Lowest level of a quantum-well structure with 500 meV barriers

In this cross-section the outer rectangles reach to infinity. The inner columns are 8, 4 and 6 nm wide, and the inner rows, from the top, 3, 5 and 4 nm high.

  1    2    3   [4]   5
 [6]   7   [8]  [9]  10
[11] [12] [13] [14]  15
 16  [17] [18] [19]  20
 21   22   23   24   25

Brackets mark the well material, with V = 0 and effective mass m = 0.04. Elsewhere V = 500 meV and m = 0.08. Bound the lowest level E of −∇·c∇ + V in the plane, where c = (38.1/m) meV·nm², and its binding energy below the continuum of the quantum wells. Where is the coarse lower bound's slack?

Bounds, including those on the binding energy, are rounded outwards (lower ones down, upper ones up). Gaps and binding energies come from the printed bounds.

In meV and nm, c = 952.5 in the well and 476.3 outside. Motion along any one column or row costs at least that line's one-dimensional lowest level ε.

line | well widths | ε ≥
column 1, 6, 11, 16, 21 | 8 nm | 67.1
column 2, 7, 12, 17, 22 | 9 nm | 57
column 3, 8, 13, 18, 23 | 12 nm | 37.3
column 4, 9, 14, 19, 24 | unbounded | 0
column 5, 10, 15, 20, 25 | no well | 500
row 1, 2, 3, 4, 5 | 6 nm | 97.8
row 6, 7, 8, 9, 10 | unbounded and 10 nm | 0
row 11, 12, 13, 14, 15 | unbounded | 0
row 16, 17, 18, 19, 20 | 18 nm | 19.6
row 21, 22, 23, 24, 25 | no well | 500

The outermost lines put the continuum's edge between 67.194 and 67.195. With ε as the potential along the other axis, and the smaller c throughout, the adiabatic bound is E ≥ 37.2 by columns and 23.2 by rows. Hard walls around an 18×9 nm rectangle give E ≤ 952.5×5π²/324 ≤ 145.1, too high to show binding.

Hersch's method gives each shared border its own number p, and adds p∫ψ² over that border to the energy on one side and −p∫ψ² on the other, which changes nothing in total. Each rectangle then separates into intervals with these Robin coefficients at their ends (c∂ψ/∂n + pψ = 0), and E is at least the lowest rectangle's level. The table gives each interval's two coefficients and its ground state, with rounded constants and coordinates measured within the rectangle, and adds up the exact levels, each rounded down.

rectangle | x ends: ground state | y ends: ground state | level ≥
1 | (open, 0): 1 | (−455, open): exp(−0.955y) | 500 − 434.7 = 65.3
2 | (0, −255): cosh(0.536x) | (−380, open): exp(−0.798y) | 500 − 136.7 − 303.3 = 60.0
3 | (255, −275): cosh(0.578x + 1.6) | (−365, open): exp(−0.766y) | 500 − 159.1 − 279.8 = 61.1
4 | (275, 455): sin(0.297(6−x) + 0.56) | (−155, open): exp(−0.163y) | 84.2 − 25.3 = 58.9
5 | (−455, open): exp(−0.955x) | (−55, open): exp(−0.115y) | 500 − 434.7 − 6.4 = 58.9
6 | (open, 0): 1 | (−85, 455): sin(0.249(3−y) + 0.48) | 58.9
7 | (0, −215): cosh(0.452x) | (−405, 380): cosh(0.851(3−y) + 1.7) | 500 − 97.4 − 344.7 = 57.9
8 | (215, −25): cos(0.186x − 0.88) | (−125, 365): sin(0.164(3−y) + 0.40) | 32.7 + 25.5 = 58.2
9 | (25, 460): sin(0.213(6−x) + 0.42) | (−70, 155): cos(0.128y + 0.52) | 43.2 + 15.5 = 58.7
10 | (−460, open): exp(−0.966x) | (−25, 55): cos(0.119y + 0.42) | 500 − 444.4 + 6.6 = 62.2
11 | (open, −80): exp(0.0840x) | (370, 85): cos(0.261y − 0.98) | −6.8 + 65.1 = 58.3
12 | (80, −70): sinh(0.0688x + 1.2) | (65, 405): sin(0.257(5−y) + 0.54) | −4.6 + 63.0 = 58.4
13 | (70, 30): cos(0.158x − 0.44) | (65, 125): cos(0.190y − 0.34) | 23.7 + 34.3 = 58.0
14 | (−30, 465): sin(0.175(6−x) + 0.34) | (85, 70): cos(0.174y − 0.47) | 29.0 + 28.9 = 57.9
15 | (−465, open): exp(−0.976x) | (40, 25): cos(0.160y − 0.48) | 500 − 454.1 + 12.1 = 58.0
16 | (open, −270): exp(0.567x) | (200, −370): cosh(0.778y + 0.60) | 500 − 153.1 − 288.2 = 58.7
17 | (270, −15): sin(0.128x + 0.42) | (465, −65): sin(0.212y + 0.41) | 15.6 + 42.9 = 58.5
18 | (15, 50): cos(0.128x − 0.12) | (460, −65): sin(0.211y + 0.41) | 15.5 + 42.5 = 58.0
19 | (−50, 470): sin(0.157(6−x) + 0.31) | (465, −85): sin(0.190y + 0.37) | 23.3 + 34.4 = 57.7
20 | (−470, open): exp(−0.987x) | (325, −40): sin(0.224y + 0.32) | 500 − 463.9 + 23.8 = 59.9
21 | (open, −410): exp(0.861x) | (open, −200): exp(0.420y) | 500 − 353.0 − 84.0 = 63.0
22 | (410, 0): cos(0.172(8−x)) | (open, −465): exp(0.976y) | 500 + 14.0 − 454.1 = 59.9
23 | (0, 25): cos(0.111x) | (open, −460): exp(0.966y) | 500 + 5.8 − 444.4 = 61.4
24 | (−25, 320): sin(0.171(6−x) + 0.25) | (open, −465): exp(0.976y) | 500 + 13.8 − 454.1 = 59.7
25 | (−320, open): exp(−0.672x) | (open, −325): exp(0.682y) | 500 − 215.1 − 221.8 = 63.1

Hence E ≥ 57.7, set by rectangle 19. Subdividing tightens this. Each row below uses the optimal p on its grid for the lower bound, and Rayleigh–Ritz with piecewise biquadratic functions for the upper one. Those end in exponential tails.

parts per inner side | per open side | numbers p | lower | upper | gap/binding | time
1 | 1 | 40 | 58.40 | 64.06 | 89% | 10 ms
2 | 2 | 180 | 60.11 | 61.25 | 18% | 30 ms
4 | 4 | 760 | 60.62 | 60.90 | 4.4% | 0.1 s
8 | 8 | 3120 | 60.785 | 60.852 | 1.1% | 0.7 s
16 | 17 | 13284 | 60.830 | 60.848 | 0.28% | 4.5 s

It binds by 6.346 to 6.365 meV (the table divides by the first), where the adiabatic bound allows 30.0 and the certificate 9.5.

With undivided rectangles, the best p makes all 25 levels equal, and their Lagrange multipliers act as probabilities. On the best trial state the 25 inequalities have a total slack of 60.848 − 58.40 ≈ 2.4. The shares, uncertified, are:

rectangle | multiplier | trial probability | slack
13 | 17.1% | 18.6% | 6.9%
14 | 15.3% | 17.4% | 1.9%
12 | 17.1% | 16.5% | 10.8%
17 | 10.0% | 9.6% | 3.1%
18 | 7.9% | 8.9% | 0.7%
19 | 5.9% | 7.1% | 0.2%
9 | 6.3% | 6.5% | 3.6%
8 | 4.6% | 4.3% | 7.8%
4 | 4.2% | 3.4% | 5.7%
11 | 6.0% | 3.3% | 9.3%
6 | 2.5% | 1.1% | 4.3%
7 | 0.7% | 0.9% | 21.2%
3 | 0.4% | 0.4% | 13.8%
16 | 0.3% | 0.3% | 9.8%
the other eleven together | 1.7% | 1.7% | 0.9%